Moment hierarchy for the spin-1/2 anisotropic XY model on the prismatic pentagonal lattice, J = (1, 1, 1), η = 0.25

Spins 1/2 with Pauli matrices X, Y, Z sit on the infinite prismatic pentagonal lattice (the dual of the tiling 3³.4²). Its 2D cell has three sites (A, B1, B2), and B2(−1,0) is B2 shifted by (−1,0) cells. Each cell's five bonds form three symmetry classes:
class 1, J₁ = 1: B1–B2, B1–B2(−1,0) (making chains)
class 2, J₂ = 1: A–B1, A–B2(0,−1) (making three-site paths)
class 3, J₃ = 1: A–A(1,0) (making chains)
H = Σ J (XᵢXⱼ + η YᵢYⱼ) counts each bond once, with η = 0.25. Bound the ground-state energy per site, e.

Bounds and proved ranges are rounded outwards (lower ends down, upper ends up). Gaps and percentages come from the printed numbers.

Let x₁, x₂, x₃ be the means of ⟨XX⟩ over each class and y₁, y₂, y₃ those of ⟨YY⟩ over each class. Then e = (2/3)x₁ + (2/3)x₂ + (1/3)x₃ + (1/6)y₁ + (1/6)y₂ + (1/12)y₃. Squares give a first bound. Products are symmetrized, so that anticommuting strings cancel, and a string outside H is bounded by ±1.
Call A site 0 and B1, B2(0,−1), A(1,0), A(−1,0) sites 1 to 4, with T₁ = X₀X₁+X₀X₂, T₂ = X₀X₃+X₀X₄, T₃ = Y₀Y₁+Y₀Y₂ and T₄ = Y₀Y₃+Y₀Y₄. For V = 3.4 + 0.6 T₁ + T₂ + 0.2 T₃ + 0.2 T₄,
  0 ≤ V² = 11.56 + 4.08 T₁ + 6.8 T₂ + 1.36 T₃ + 1.36 T₄ + 0.36 T₁² + 1.2 T₁T₂ + 0.24 T₁T₃ + 0.24 T₁T₄ + T₂² + 0.4 T₂T₃ + 0.4 T₂T₄ + 0.04 T₃² + 0.08 T₃T₄ + 0.04 T₄².
On average T₁ = 2x₂, T₂ = 2x₃, T₃ = 2y₂, T₄ = 2y₃, T₁² ≤ 4, T₁T₂ ≤ 4, T₁T₃ ≤ 2, T₁T₄ = 0, T₂² ≤ 4, T₂T₃ = 0, T₂T₄ ≤ 2, T₃² ≤ 4, T₃T₄ ≤ 4 and T₄² ≤ 4, so 8.16 x₂ + 13.6 x₃ + 2.72 y₂ + 2.72 y₃ ≥ −23.72.
Call B1 site 0 and B2, B2(−1,0), A sites 1 to 3, with T₁ = X₀X₁+X₀X₂, T₂ = X₀X₃, T₃ = Y₀Y₁+Y₀Y₂ and T₄ = Y₀Y₃. For V = 2.3 + 0.6 T₁ + T₂ + 0.2 T₃ + 0.2 T₄,
  0 ≤ V² = 5.29 + 2.76 T₁ + 4.6 T₂ + 0.92 T₃ + 0.92 T₄ + 0.36 T₁² + 1.2 T₁T₂ + 0.24 T₁T₃ + 0.24 T₁T₄ + T₂² + 0.4 T₂T₃ + 0.4 T₂T₄ + 0.04 T₃² + 0.08 T₃T₄ + 0.04 T₄².
On average T₁ = 2x₁, T₂ = x₂, T₃ = 2y₁, T₄ = y₂, T₁² ≤ 4, T₁T₂ ≤ 2, T₁T₃ ≤ 2, T₁T₄ = 0, T₂² = 1, T₂T₃ = 0, T₂T₄ ≤ 1, T₃² ≤ 4, T₃T₄ ≤ 2 and T₄² = 1, so 5.52 x₁ + 4.6 x₂ + 1.84 y₁ + 0.92 y₂ ≥ −11.37.
Multiplying by 0.02451 and 0.09058 and adding gives e ≥ −1.61128 + R, with the remainder R = 0.16667 x₁ + 0.05 x₂ − 0.000003 x₃ − 0.0000006 y₁ + 0.01667 y₂ + 0.01667 y₃ (rounded away from zero). Since x₁ ≥ −1, x₂ ≥ −1, x₃ ≤ 1, y₁ ≤ 1, y₂ ≥ −1 and y₃ ≥ −1, R ≥ −0.25002. So e ≥ −1.8613.

Any state bounds e from above. These repeat a unit along the given cell vectors, perhaps with commuting or disjoint gates on top, so that interval arithmetic can evaluate them on the infinite lattice.
optimized unit | repeated by | e ≤
twelve unentangled spins | (2,0) (0,2) | −1.0194
twelve spins with 20 commuting gates exp(−iθSᶻSᶻ), one a bond, in local axes | (2,0) (0,2) | −1.0424
one 12-site cluster | (2,0) (0,2) | −1.0357
one 12-site cluster joined by three 4-site gates | (2,0) (0,2) | −1.0499

The matrix ⟨P†Q⟩ over any list of operators is positive semidefinite in every state. A ground state averaged over symmetries keeps its energy, so entries can be equated under translations and 4 point operations, and many vanish or coincide by spin symmetries and time reversal. Optimizing over the remaining entries, or moments, is a semidefinite program, whose dual certificate is verified in interval arithmetic. Lists are centred on A and B1, with 1 included, and reach is the sum of an operator's sites' distances from the centre, in bonds. For example, with A, B1, A(1,0), B2(0,−1) as sites 0 to 3, the matrix's real part includes
P \ Q | X₀ | X₁ | X₂ | iZ₀Y₂ | iZ₀Y₃
X₀ | 1 | x₂ | x₃ | y₃ | y₂
X₁ | x₂ | 1 | ⟨X₁X₂⟩ | 0 | 0
X₂ | x₃ | ⟨X₁X₂⟩ | 1 | −⟨Z₀Z₂⟩ | 0
iZ₀Y₂ | y₃ | 0 | −⟨Z₀Z₂⟩ | 1 | ⟨Y₂Y₃⟩
iZ₀Y₃ | y₂ | 0 | 0 | ⟨Y₂Y₃⟩ | 1

rung | operators added (how many at each centre) | moments | e ≥ | relative gap to −1.0499 | seconds
1 | X, Y, Z to reach 1 (15+12); H's own bond strings to reach 1 (8+6) | 24 | −1.7180 | 64% | <0.1
2 | X, Y, Z to reach 2 (45+33); H's own bond strings to reach 4 (36+26) | 196 | −1.3875 | 32% | <0.1
3 | other Pauli strings on bonds to reach 1 (28+21) | 234 | −1.3119 | 25% | <0.1
4 | products of spins two steps apart to reach 2 (144+90) | 916 | −1.1318 | 7.8% | 0.5
5 | three-spin products to reach 2 (162+81) | 916 | −1.1145 | 6.2% | 0.5
6 | H's own bond strings to reach 8 (128+108); other Pauli strings on bonds to reach 4 (126+91); products of spins two steps apart to reach 3 (216+144); three-spin products to reach 3 (432+270) | 4440 | −1.0908 | 3.9% | 23
Three-spin products live on connected triples.

Starting from rung 5's −1.1145, each group of operators is either dropped or extended by one shell, and the extensions' gains were used to choose rung 6:
operators | e ≥ if dropped | next reach (how many) | moments | e ≥ if extended
X, Y, Z | −1.1145 | 3 (87+69) | 1699 | −1.1137
H's own bond strings | −1.1897 | 5 (64+50) | 1439 | −1.1097
other Pauli strings on bonds | −1.1152 | 3 (98+70) | 1658 | −1.1069
products of spins two steps apart | −1.1535 | 3 (216+144) | 1534 | −1.1082
three-spin products | −1.1318 | 3 (432+270) | 1640 | −1.0975
Dropping H's own bond strings costs most, 0.0752 or 116% of that rung's gap. Of the extensions that were run, that of three-spin products gains most, 0.017 or 26% of that rung's gap. Adding other Pauli strings on bonds gained 0.0756 at first, but only 0.0007 of that is lost by dropping them now.

Rung 6 raises the −1.8613 worked out above to −1.0908, with a separate certificate that isn't printed. So −1.0908 ≤ e ≤ −1.0499, which is 0.0305 to 0.0714 below the unentangled state's −1.0194. Diagonalizing 12 sites with periods (3,−1) (1,1) gives an uncertified −1.0695. Minimizing and maximizing a mean under rung 5 and e ≤ −1.0499 bounds it too.
symmetry-averaged mean | rung 6, uncertified | best trial state | proved range
x₁ | −0.643 | −0.963 | ≤ −0.071
x₂ | −0.519 | −0.543 | −0.974 to −0.029
x₃ | −0.598 | 0.091 | not run
y₁ | −0.337 | −0.092 | not run
y₂ | −0.218 | −0.130 | not run
y₃ | −0.287 | −0.473 | −0.776 to 0.412
XX on A–B2 (2 steps) | 0.181 | not run | −0.048 to 0.848
XX on A–B1(1,0) (2 steps) | 0.143 | not run | −0.805 to 0.905
XX on A–B2(1,0) (3 steps) | 0.055 | not run | −0.940 to 0.903
XX on A–A(0,1) (3 steps) | −0.137 | not run | not run
XX on A–A(1,1) (4 steps) | 0.154 | not run | not run

At other values of η, rung 5 and a state with commuting gates, its repeating unit and angles chosen afresh for each row, give these bounds, beside some of the rung's uncertified means:
η | e ≥ | e ≤ | relative gap | y₁ | y₂ | y₃ | XX on A–B2
−0.35 | −1.1852 | −1.0836 | 9.4% | 0.46 | 0.41 | 0.41 | 0.22
−0.15 | −1.0631 | −1.0183 | 4.4% | 0.35 | 0.25 | 0.34 | 0.23
0.05 | −1.0176 | −1.0087 | 0.88% | −0.29 | −0.13 | −0.33 | 0.21
0.45 | −1.2387 | −1.1132 | 11% | −0.45 | −0.37 | −0.38 | 0.21
0.65 | −1.3813 | −1.2070 | 14% | −0.49 | −0.43 | −0.41 | 0.20
1.05 | −1.7005 | −1.4507 | 17% | −0.55 | −0.48 | −0.45 | 0.18